A donor with three different masses

The masses along x, y and z are 1, 2.5 and 4. In effective atomic units H = ½p_x² + 0.2p_y² + 0.125p_z² − 1/r. Enclose E, the second level with even parity under x → −x, even parity under y → −y and odd parity under z → −z, in the 3D continuum.

Bounds are rounded outwards (lower ones down, upper ones up). Gaps and percentages come from the printed numbers.

Lowering every inverse mass to 0.25 leaves a Coulomb level with n = 3, so E ≥ −1/(2·0.25·3²) ≥ −0.2223.

To prove E ≥ ε, show that H − ε has at most one negative eigenvalue. For a share t of the kinetic energy, write H − ε = [t(p² + λ²)/2 − 1/r] + W. The bracket is diagonal in the Sturmians, which are Coulomb functions with the common exponent λ and ⟨1/r⟩ = 1. Its entries are tλn − 1, with n = radial nodes + ℓ + 1, so only the first few are negative. W is a sum of squares ‖Xψ‖². Projecting each Xψ on a few Sturmians can only lower it, and leaves a finite matrix (Bazley–Fox).

Take t = 0.25, λ = 1.2 and ε = −0.1801, so that W = 0.375p_x² + 0.075p_y² + 0.0001. Drop the last term, which is positive. Let c₁ to c₈ be ψ's coefficients on (nℓ, abs(m)) = (2p, 0), (3p, 0), (4p, 0), (4f, 2), (4f, 0), (5p, 0), (5f, 2), (5f, 0). The bracket is nonnegative on all others, and on these it gives
  −0.4c₁² − 0.1c₂² + 0.2c₃² + 0.2c₄² + 0.2c₅² + 0.5c₆² + 0.5c₇² + 0.5c₈².
Projected on n ≤ 4, the term in p_x² adds
  0.1714(c₁ + (3/8)c₂ − (√10/10)c₃ − (√6/2)c₄ + (3√10/10)c₅ − (3√5/40)c₆ − (√3/4)c₇ + (3√5/20)c₈)²
  + 0.1688(c₂ − (√5/5)c₆ − (2√3/3)c₇ + (2√5/5)c₈)².
The term in p_y² adds
  0.03429(c₁ + (3/8)c₂ − (√10/10)c₃ + (√6/2)c₄ + (3√10/10)c₅ − (3√5/40)c₆ + (√3/4)c₇ + (3√5/20)c₈)²
  + 0.03375(c₂ − (√5/5)c₆ + (2√3/3)c₇ + (2√5/5)c₈)².
The sum has the diagonal −0.194, 0.131, 0.221, 0.509, 0.385, 0.546, 0.809, 0.685. Eliminating c₈ down to c₁ gives the pivots 0.685, 0.772, 0.529, 0.376, 0.433, 0.209, 0.033, −0.330. With only one negative pivot, E ≥ −0.1801.

Now every square is projected on n ≤ N + 1 and ℓ ≤ max ℓ + 1. The upper bound is Rayleigh–Ritz's on n ≤ N, with its own λ, and both are checked in interval arithmetic.
N | max ℓ | functions | λ | t | lower | upper | gap/binding | seconds, given λ
3 | 2 | 2 | 1.2 | 0.24 | −0.173 | −0.128 | 0.30 | 0.07
4 | 3 | 5 | 1.1 | 0.24 | −0.169 | −0.134 | 0.23 | 0.07
6 | 5 | 14 | 1.1 | 0.24 | −0.1539 | −0.1474 | 0.043 | 0.07
8 | 7 | 30 | 1.5 | 0.13 | −0.15090 | −0.14962 | 0.0085 | 0.08
11 | 10 | 70 | 1.5 | 0.13 | −0.150279 | −0.150154 | 8.3e-4 | 0.1
15 | 11 | 154 | 2 | 0.075 | −0.1501883 | −0.1501762 | 8.1e-5 | 0.1
21 | 13 | 336 | 2.5 | 0.048 | −0.15018141 | −0.15018030 | 7.4e-6 | 0.4
29 | 16 | 672 | 3 | 0.033 | −0.15018059 | −0.15018047 | 8.0e-7 | 2
The binding energy obeys 0.15018047 ≤ −E ≤ 0.15018059, and relative gaps use its lower end. The earlier lower bounds fall short of the best upper one by 48% (heaviest mass) and 20% (the worked projection).

At N = 15 and ε = −0.1501883, W = 0.4625p_x² + 0.1625p_y² + 0.0875p_z² + 0.0001883. Without the term in p_x², the bound is −0.27; without p_y², the bound is −0.212; without p_z², the bound is −0.30.

Keeping only the lowest angular momenta, at N = 15 and the same λ, with t searched afresh:
max ℓ | its weight in ψ at N = 29 (uncertified) | lower | upper
1 | 0.9337 | −0.187 | −0.129
3 | 0.0599 | −0.1544 | −0.1469
5 | 0.0057 | −0.15062 | −0.14975
7 | 5.9e-4 | −0.150231 | −0.150128
9 | 6.0e-5 | −0.150192 | −0.1501717

The best Ritz function's moments (uncertified) are ⟨1/r⟩ ≈ 0.300, ⟨x²⟩ ≈ 6.97, ⟨y²⟩ ≈ 4.63, ⟨z²⟩ ≈ 12.8, ⟨p_x²⟩ ≈ 0.0720, ⟨p_y²⟩ ≈ 0.144 and ⟨p_z²⟩ ≈ 0.683.

Other levels, bounded the same way:
sector | level | lower | upper | level − E ≥ | ≤
even in x, even in y, even in z | 1 | −1.02811 | −1.02799 | −0.87793 | −0.87780
even in x, odd in y, even in z | 1 | −0.27527 | −0.27526 | −0.12509 | −0.12507
even in x, odd in y, odd in z | 1 | −0.14270 | −0.14269 | 0.00748 | 0.00750
even in x, even in y, odd in z | 1 | −0.32664 | −0.32663 | −0.17646 | −0.17644

Varying the mass along z:
mass along z | binding at least | at most
1.2 | 0.07458 | 0.07459
2.8 | 0.12237 | 0.12239
4 | 0.15018 | 0.15019
5.6 | 0.18139 | 0.18140